A one-dimensional complex A₄B₂ with contact forces

The real line holds four bosons A of mass 9 and charge −1 and two bosons B of mass 5 and charge 2. H = Σpᵢ²/2mᵢ + Σgᵢⱼδ(xᵢ − xⱼ) over 15 pairs (ħ = 1), with the charges' products g(AA) = 1, g(AB) = −2 and g(BB) = 4. Is A₄B₂ stable, and where is the bottom E of its spectrum?

Decimal bounds are rounded outwards (lower ones down, upper ones up). Percentages come from the printed bounds.

A pair of reduced mass μ has the cusp exp(−κ|x|), with κ = −μg: κ(AA) = −1 × 9/2 = −9/2, κ(AB) = 2 × 45/14 = 45/7 and κ(BB) = −4 × 5/2 = −10. So AB is bound at −½ × 45/7 × 2 = −45/7.

Hall–Post: the internal kinetic energy is the sum of the pairs' relative ones with weights (mᵢ + mⱼ)/46, and each weight divides that pair's energy. Dropping the AA and BB repulsion leaves E ≥ −8 × (45/7)/(7/23) = −8280/49 ≥ −168.9796.

Barta: E is at least the least Hψ/ψ of any positive ψ. The product ψ of the 15 cusps cancels every δ, and decays in each gap at the rate a = Σκ of the pairs spanning it. With vᵢ = −∂ᵢ ln ψ/mᵢ, the nine orderings up to reflection have
ordering | a | v | Hψ/ψ = −Σ½mv²
AAAABB | −9/14, 54/7, 351/14, 360/7, 110/7 | 1/14, −13/14, −27/14, −41/14, 50/7, 22/7 | −20725/98
AAABAB | −9/14, 54/7, 351/14, 31/14, 110/7 | 1/14, −13/14, −27/14, 32/7, −3/2, 22/7 | −10555/98
AAABBA | −9/14, 54/7, 351/14, 31/14, −9/14 | 1/14, −13/14, −27/14, 32/7, 4/7, −1/14 | −7225/98
AABAAB | −9/14, 54/7, −16/7, 31/14, 110/7 | 1/14, −13/14, 2, −1/2, −3/2, 22/7 | −4885/98
AABABA | −9/14, 54/7, −16/7, 31/14, −9/14 | 1/14, −13/14, 2, −1/2, 4/7, −1/14 | −1555/98
AABBAA | −9/14, 54/7, −16/7, 54/7, −9/14 | 1/14, −13/14, 2, −2, 13/14, −1/14 | −2725/98
ABAAAB | −9/14, 31/14, −16/7, 31/14, 110/7 | 1/14, −4/7, 1/2, −1/2, −3/2, 22/7 | −3715/98
ABAABA | −9/14, 31/14, −16/7, 31/14, −9/14 | 1/14, −4/7, 1/2, −1/2, 4/7, −1/14 | −55/14
BAAAAB | 110/7, 31/14, −16/7, 31/14, 110/7 | −22/7, 3/2, 1/2, −1/2, −3/2, 22/7 | −7045/98
The least value, in AAAABB, proves E ≥ −20725/98 ≥ −211.4796. The rate between A₂B and A₂B is −16/7, so ψ is not normalizable and is no trial state.

The v need not be a gradient. Squaring ∂ᵢ + mᵢvᵢ proves E ≥ −max Σ½mv² whenever the separation speeds of two neighbours, before and after their exchange, add up to at least −2g: −2 for AA, 4 for AB and −8 for BB. The optimum rounds to this, with v reversed and negated in mirror images.
ordering | v | Σ½mv²
AAAABB | 0, 0, −0.44, −1.44, 3.37, 0 | 38.59465
AAABAB | 0, −0.84, −1.84, 1.4, 0.59, 2.33 | 38.4491
AAABBA | 0, −0.46, −1.46, 2.78, −1.22, 1.04 | 38.4536
AABAAB | −0.71, −1.71, 0.13, 0.89, −0.11, 2.79 | 38.5483
AABABA | −0.9, −1.9, 0.44, 0.2, 0.82, 1.92 | 38.8238
AABBAA | −0.38, −1.38, 2, −2, 1.38, 0.38 | 38.4392
ABAAAB | −1.5, −0.95, 1.21, 0.21, −0.79, 2.56 | 38.3606
ABAABA | −1.81, −1.16, 0.5, −0.5, 1.16, 1.81 | 38.4629
BAAAAB | −2.31, 1.14, 0.14, −0.14, −1.14, 2.31 | 38.5533
In ABAAAB, for instance, AB has 0.55 + 3.45 = 4 with BAAAAB, BA has 2.16 + 1.84 = 4 with AABAAB, AA has 2 × (−1) = −2 and AB has 3.35 + 0.65 = 4 with ABAABA. Hence E ≥ −38.8238.

For an upper bound, let the rate in a gap depend freely on the two groups that it separates: a = 7.8 for A–A₃B₂, 14.1 for B–A₄B, 16.8 for A₂–A₂B₂, 11.4 for AB–A₃B, 38.3 for B₂–A₄, 27 for A₃–AB₂ and 10.2 for A₂B–A₂B.
ordering | probability, rounded to sum to 1 | v | Σ½mv² | contacts Σga
AAAABB | 0.0144 | −13/15, −1, −17/15, −113/90, 4.84, 2.82 | 99.20 | 7.8 + 16.8 + 27 − 76.6 + 56.4 = 31.4
AAABAB | 0.0484 | −13/15, −1, −17/15, 3.12, −0.3, 2.82 | 58.28 | 7.8 + 16.8 − 54 − 22.8 − 28.2 = −80.4
AAABBA | 0.0875 | −13/15, −1, −17/15, 3.12, 0.72, 13/15 | 42.67 | 7.8 + 16.8 − 54 + 45.6 − 15.6 = 0.6
AABAAB | 0.1281 | −13/15, −1, 1.32, −2/15, −0.3, 2.82 | 32.60 | 7.8 − 33.6 − 20.4 + 11.4 − 28.2 = −63
AABABA | 0.2315 | −13/15, −1, 1.32, −2/15, 0.72, 13/15 | 16.99 | 7.8 − 33.6 − 20.4 − 22.8 − 15.6 = −84.6
AABBAA | 0.0786 | −13/15, −1, 1.32, −1.32, 1, 13/15 | 24.47 | 7.8 − 33.6 + 40.8 − 33.6 + 7.8 = −10.8
ABAAAB | 0.1887 | −13/15, −0.72, 2/15, −2/15, −0.3, 2.82 | 25.12 | −15.6 − 22.8 + 10.2 + 11.4 − 28.2 = −45
ABAABA | 0.1706 | −13/15, −0.72, 2/15, −2/15, 0.72, 13/15 | 9.512 | −15.6 − 22.8 + 10.2 − 22.8 − 15.6 = −66.6
BAAAAB | 0.0522 | −2.82, 0.3, 2/15, −2/15, −0.3, 2.82 | 40.73 | −28.2 + 11.4 + 10.2 + 11.4 − 28.2 = −23.4
The unrounded entries give E ≤ −26.4640, and sums of 3, 8 and 24 such functions, which lack in–out correlation between identical particles, give −26.8325, −27.4191 and −27.8188 (1.3 s).

Against E ≤ −27.8188, relative gaps are 507% for Hall–Post, 660% for Barta and 38% for the unrounded v, whose bound is −38.5160 (30 ms). Dropping the AA repulsion lowers that to −58.891. Dropping the BB repulsion lowers that to −53.252.

The same bound on the fragments gives thresholds of at least −30.1501 for A + A₃B₂, at least −25.4130 for A₂B + A₂B, at least −24.2184 for AB + A₃B, at least −21.9395 for B + A₄B, at least −20.7809 for A₂ + A₂B₂, at least −10.4729 for A₃ + AB₂ and 0 for B₂ + A₄. The upper bound is not below the value for A + A₃B₂, so stability is left open.